Six strictly correlated electrons in a row of three model atoms

On a continuous line, the density ρ is a sum of normalized peaks, with weights 3.25 for exp(−3|x|), 1 for exp(−3|x − 3|) and 1.75 for exp(−1.5|x − 5|). Pairs at distance d repel with w = exp(−d/2). V is the least mean repulsion of any plan, a joint distribution of the six positions with density ρ.

Bounds on the repulsion are rounded outwards (lower ones down, upper ones up). Gaps come from the printed numbers.

Let N(x) be the mean number to the left of x. For falling, convex w, Seidl's plan is optimal (Colombo, De Pascale and Di Marino): draw t uniformly from (0, 1), and put the electrons where N(x) = t, t + 1, t + 2, t + 3, t + 4 and t + 5. It keeps the count in every interval as steady as whole numbers allow. Here the electrons' territories meet at x = −0.16, 0.09, 0.62, 3.16 and 4.90.

To bound its energy, cut t into K equal slices. Since w is convex, a pair's mean repulsion in a slice is at least w at its mean distance (Jensen), and at most the chord of w there, drawn across all distances that the positions' ranges allow (w at the least, if they are unbounded). For K = 5, with the chords from unrounded positions:
t | ranges of the positions | mean positions | repulsion ≥ | ≤
0 to 0.2 | −∞ to −0.70, −0.16 to −0.10, 0.09 to 0.15, 0.62 to 1.13, 3.16 to 3.44, 4.90 to 5.06 | −1.032, −0.131, 0.115, 0.816, 3.287, 4.981 | 5.369 | 5.794
0.2 to 0.4 | −0.70 to −0.47, −0.10 to −0.05, 0.15 to 0.22, 1.13 to 2.55, 3.44 to 3.94, 5.06 to 5.25 | −0.570, −0.075, 0.179, 2.007, 3.674, 5.152 | 5.159 | 5.316
0.4 to 0.6 | −0.47 to −0.33, −0.05 to −0.01, 0.22 to 0.30, 2.55 to 2.85, 3.94 to 4.40, 5.25 to 5.52 | −0.3953, −0.0270, 0.2583, 2.7184, 4.1911, 5.3781 | 5.034 | 5.066
0.6 to 0.8 | −0.33 to −0.24, −0.01 to 0.04, 0.30 to 0.43, 2.85 to 3.00, 4.40 to 4.69, 5.52 to 5.98 | −0.282, 0.016, 0.362, 2.931, 4.559, 5.727 | 4.875 | 4.898
0.8 to 1 | −0.24 to −0.16, 0.04 to 0.09, 0.43 to 0.62, 3.00 to 3.16, 4.69 to 4.90, 5.98 to ∞ | −0.198, 0.062, 0.515, 3.078, 4.802, 6.651 | 4.464 | 4.785

Averaging over the slices, with the last upper bound standing for V in gap/V:
K | V ≥ | V ≤ | gap/V | time
1 | 4.87 | 7.15 | 46% | 0.01 s
2 | 4.92 | 5.72 | 16% | 0.02 s
5 | 4.9802 | 5.1718 | 3.8% | 0.04 s
20 | 4.9955 | 5.0228 | 0.55% | 0.2 s
100 | 4.9977 | 5.0012 | 0.070% | 0.7 s
500 | 4.99803 | 4.99850 | 0.0094% | 4 s

The dual certificate is the Kantorovich potential u, whose slope at x is the leftward force from the other electrons when one is at x. With u(−∞) = 0, uncertified and from unrounded positions:
x | ρ | N(x) | the others | u′ | u
−1 | 0.24 | 0.081 | −0.1, 0.1, 0.8, 3.3, 5.0 | 0.90 | 1.85
0 | 4.9 | 1.626 | −0.3, 0.3, 2.9, 4.4, 5.6 | 0.20 | 2.72
1 | 0.25 | 3.173 | −0.7, −0.1, 0.1, 3.4, 5.0 | −0.60 | 2.22
2 | 0.10 | 3.281 | −0.6, −0.1, 0.2, 3.6, 5.1 | −0.19 | 1.83
3 | 1.6 | 3.793 | −0.2, 0.0, 0.4, 4.7, 6.0 | −0.02 | 1.77
4 | 0.37 | 4.420 | −0.5, 0.0, 0.2, 2.6, 5.3 | −0.18 | 1.60
5 | 1.3 | 5.124 | −0.9, −0.1, 0.1, 0.8, 3.3 | −0.39 | 1.44
6 | 0.29 | 5.805 | −0.2, 0.0, 0.4, 3.0, 4.7 | −0.45 | 0.96
7 | 0.065 | 5.956 | −0.2, 0.1, 0.6, 3.1, 4.9 | −0.29 | 0.59

Moving the peaks, with their shapes fixed (K = 200):
centres | V ≥ | V ≤
0, 1.5, 2.5 | 7.3604 | 7.3624
0, 2.25, 3.75 | 5.9292 | 5.9308
0, 4.5, 7.5 | 4.0009 | 4.0024
0, 6, 10 | 3.5563 | 3.5579